A sum of squares for eight Pauli strings on four qubits

Each site has a spin ½ with Pauli matrices X, Y, Z, and a string is a product of these. Enclose the lowest eigenvalue E₀ of
  (a) H = −X₂ + X₃ + Y₃ − X₁X₂ + X₂Z₃ − Z₃Y₄ + Y₁Y₂X₃ − Z₂Y₃Y₄
  (b) H = X₂ + 2X₃ + 2Y₃ + 3X₁X₂ + X₂Z₃ + 2Z₃Y₄ − 4Y₁Y₂X₃ − 3Z₂Y₃Y₄

Bounds are rounded outwards (lower ones down, upper ones up). Unless stated otherwise, percentages come from the rounded numbers as printed.

(a) Giving each term its own lowest eigenvalue, E₀ ≥ −8. The aim is to write the energy as a constant plus squares A†A, whose means cannot be negative. In A†A, two strings with real coefficients leave a cross term only if they commute, and a relative factor i reverses that. Take
  A₁ = 2 − 6Z₂Y₃Y₄ + 6iX₁Y₂Y₃Y₄ − Y₁Z₂Y₃
    A₁†A₁ = 77 − 24Z₂Y₃Y₄ − 4Y₁Z₂Y₃ − 72X₁X₂ + 12Y₁Y₄
  A₂ = Y₁ + Y₂ + iY₂Z₃ + iY₂Y₃Y₄ + 3Y₂X₃ − Z₂Y₃
    A₂†A₂ = 14 + 2Y₁Y₂ + 6Y₁Y₂X₃ − 2Y₁Z₂Y₃ + 6X₃ + 6Y₃ − 6Z₃Y₄ − 2X₂Y₄ + 6X₂Z₃
  A₃ = 4 − 3X₂ − 2Z₂Y₃Y₄ − Y₁Y₂ + X₂Y₄ + Y₁Z₂Y₃
    A₃² = 32 − 24X₂ − 16Z₂Y₃Y₄ − 8Y₁Y₂ + 8X₂Y₄ + 8Y₁Z₂Y₃ − 6Y₄ − 4Y₁Y₄
Let W = A₁†A₁ + 12A₂†A₂ + 3A₃², and compare it with the energy term by term:
operator | coefficient in W | in 72H
X₂ | 3·(−24) = −72 | −72
X₃ | 12·6 = 72 | 72
Y₃ | 12·6 = 72 | 72
X₁X₂ | −72 | −72
X₂Z₃ | 12·6 = 72 | 72
Z₃Y₄ | 12·(−6) = −72 | −72
Y₁Y₂X₃ | 12·6 = 72 | 72
Z₂Y₃Y₄ | −24 + 3·(−16) = −72 | −72
Y₁Z₂Y₃ | −4 + 12·(−2) + 3·8 = −4 | 0
Y₁Y₄ | 12 + 3·(−4) = 0 | 0
Y₁Y₂ | 12·2 + 3·(−8) = 0 | 0
X₂Y₄ | 12·(−2) + 3·8 = 0 | 0
Y₄ | 3·(−6) = −18 | 0
1 | 77 + 12·14 + 3·32 = 341 | 0
So 72H = W − 341 + 4Y₁Z₂Y₃ + 18Y₄. As ⟨W⟩ ≥ 0 and no string's mean exceeds 1 in size, E₀ ≥ (−341 − 4 − 18)/72 = −121/24 ≥ −5.0417.

For an upper bound, take these blocks side by side (unnormalized, with Z = 1 on ↑):
  (1 + 2i)|↑↑↑⟩ + (5 − 2i)|↑↑↓⟩ + (−3 + i)|↑↓↑⟩ + (6 − 2i)|↑↓↓⟩ + (−3 + 3i)|↓↑↑⟩ + 7|↓↑↓⟩ + 5|↓↓↓⟩ on sites 1, 2 and 3, with ⟨X₂⟩ = 17/22, ⟨X₃⟩ = −5/11, ⟨Y₃⟩ = ⟨Z₂Y₃⟩ = −3/8, ⟨Z₃⟩ = −5/8, ⟨X₁X₂⟩ = 79/88, ⟨X₂Z₃⟩ = −35/44, ⟨Y₁Y₂X₃⟩ = −25/44
  |↑⟩ − i|↓⟩ on site 4, with ⟨Y₄⟩ = −1
A term's mean is the product of its parts' means in the blocks. This gives ⟨H⟩ = −17/22 − 5/11 − 3/8 − 79/88 − 35/44 − (−5/8)·(−1) − 25/44 − (−3/8)·(−1) = −107/22 ≤ −4.8636.

Hence −5.0417 ≤ E₀ ≤ −4.8636, a gap of 3.7% of the trial energy's depth below the spectrum's mean (at 0). Numerically (uncertified) E₀ ≈ −4.8785, so the lower bound has 92% of the slack. Of the unrounded lower bound's slack in the ground state, in shares rounded to add up, the squares in turn hold 6%, 33%, 42%, and the leftover terms 19%.

(b) Term by term, E₀ ≥ −18. Take
  A₁ = 1 + 6X₂Z₃ − 2iX₂X₃ + 2iX₂Y₃ + 2X₂Y₄ + 4Y₁Z₂Y₃
    A₁†A₁ = 65 + 12X₂Z₃ + 4X₂Y₄ + 8Y₁Z₂Y₃ + 24Y₃ + 24X₃ + 24Z₃Y₄ − 48Y₁Y₂X₃ − 16Y₁Y₂
  A₂ = 3 + 3X₁X₂ − 2Z₂Y₃Y₄
    A₂² = 22 + 18X₁X₂ − 12Z₂Y₃Y₄
  A₃ = Y₄ + 4Y₁ + 6Y₂ − 3iZ₂ − 2iX₂Y₃Y₄ + 2iY₂Y₃Y₄ − 3Z₂Y₃
    A₃†A₃ = 79 + 8Y₁Y₄ − 30Z₂Y₃Y₄ + 48Y₁Y₂ − 24Y₁Z₂Y₃ + 36X₂ − 12X₂Y₄
Let W = 3A₁†A₁ + 6A₂² + A₃†A₃:
operator | in W | in 36H
X₂ | 36 | 36
X₃ | 3·24 = 72 | 72
Y₃ | 3·24 = 72 | 72
X₁X₂ | 6·18 = 108 | 108
X₂Z₃ | 3·12 = 36 | 36
Z₃Y₄ | 3·24 = 72 | 72
Y₁Y₂X₃ | 3·(−48) = −144 | −144
Z₂Y₃Y₄ | 6·(−12) − 30 = −102 | −108
X₂Y₄ | 3·4 − 12 = 0 | 0
Y₁Z₂Y₃ | 3·8 − 24 = 0 | 0
Y₁Y₂ | 3·(−16) + 48 = 0 | 0
Y₁Y₄ | 8 | 0
1 | 3·65 + 6·22 + 79 = 406 | 0
So 36H = W − 406 − 6Z₂Y₃Y₄ − 8Y₁Y₄. Thus E₀ ≥ (−406 − 6 − 8)/36 = −35/3 ≥ −11.6667.

For an upper bound, take these blocks side by side:
  (3 + 2i)|↑↑↑⟩ + (1 − i)|↑↑↓⟩ + (−5 − 3i)|↑↓↑⟩ + (4 + i)|↑↓↓⟩ + 7|↓↑↑⟩ + (−4 − 4i)|↓↑↓⟩ − 3|↓↓↑⟩ − |↓↓↓⟩ on sites 1, 2 and 3, with ⟨X₂⟩ = −70/157, ⟨X₃⟩ = −94/157, ⟨Y₃⟩ = −52/157, ⟨Z₃⟩ = 53/157, ⟨X₁X₂⟩ = −130/157, ⟨X₂Z₃⟩ = −98/157, ⟨Z₂Y₃⟩ = −80/157, ⟨Y₁Y₂X₃⟩ = 132/157
  |↑⟩ − i|↓⟩ on site 4, with ⟨Y₄⟩ = −1
This gives ⟨H⟩ = −70/157 + 2·(−94/157) + 2·(−52/157) + 3·(−130/157) − 98/157 + 2·(53/157)·(−1) − 4·(132/157) − 3·(−80/157)·(−1) = −1724/157 ≤ −10.9808.

Hence −11.6667 ≤ E₀ ≤ −10.9808, a gap of 6.2% of the trial energy's depth below the spectrum's mean (at 0). Numerically E₀ ≈ −11.0773, so the lower bound has 86% of the slack. The squares hold 26%, 21%, 17%, and the leftover terms 36%.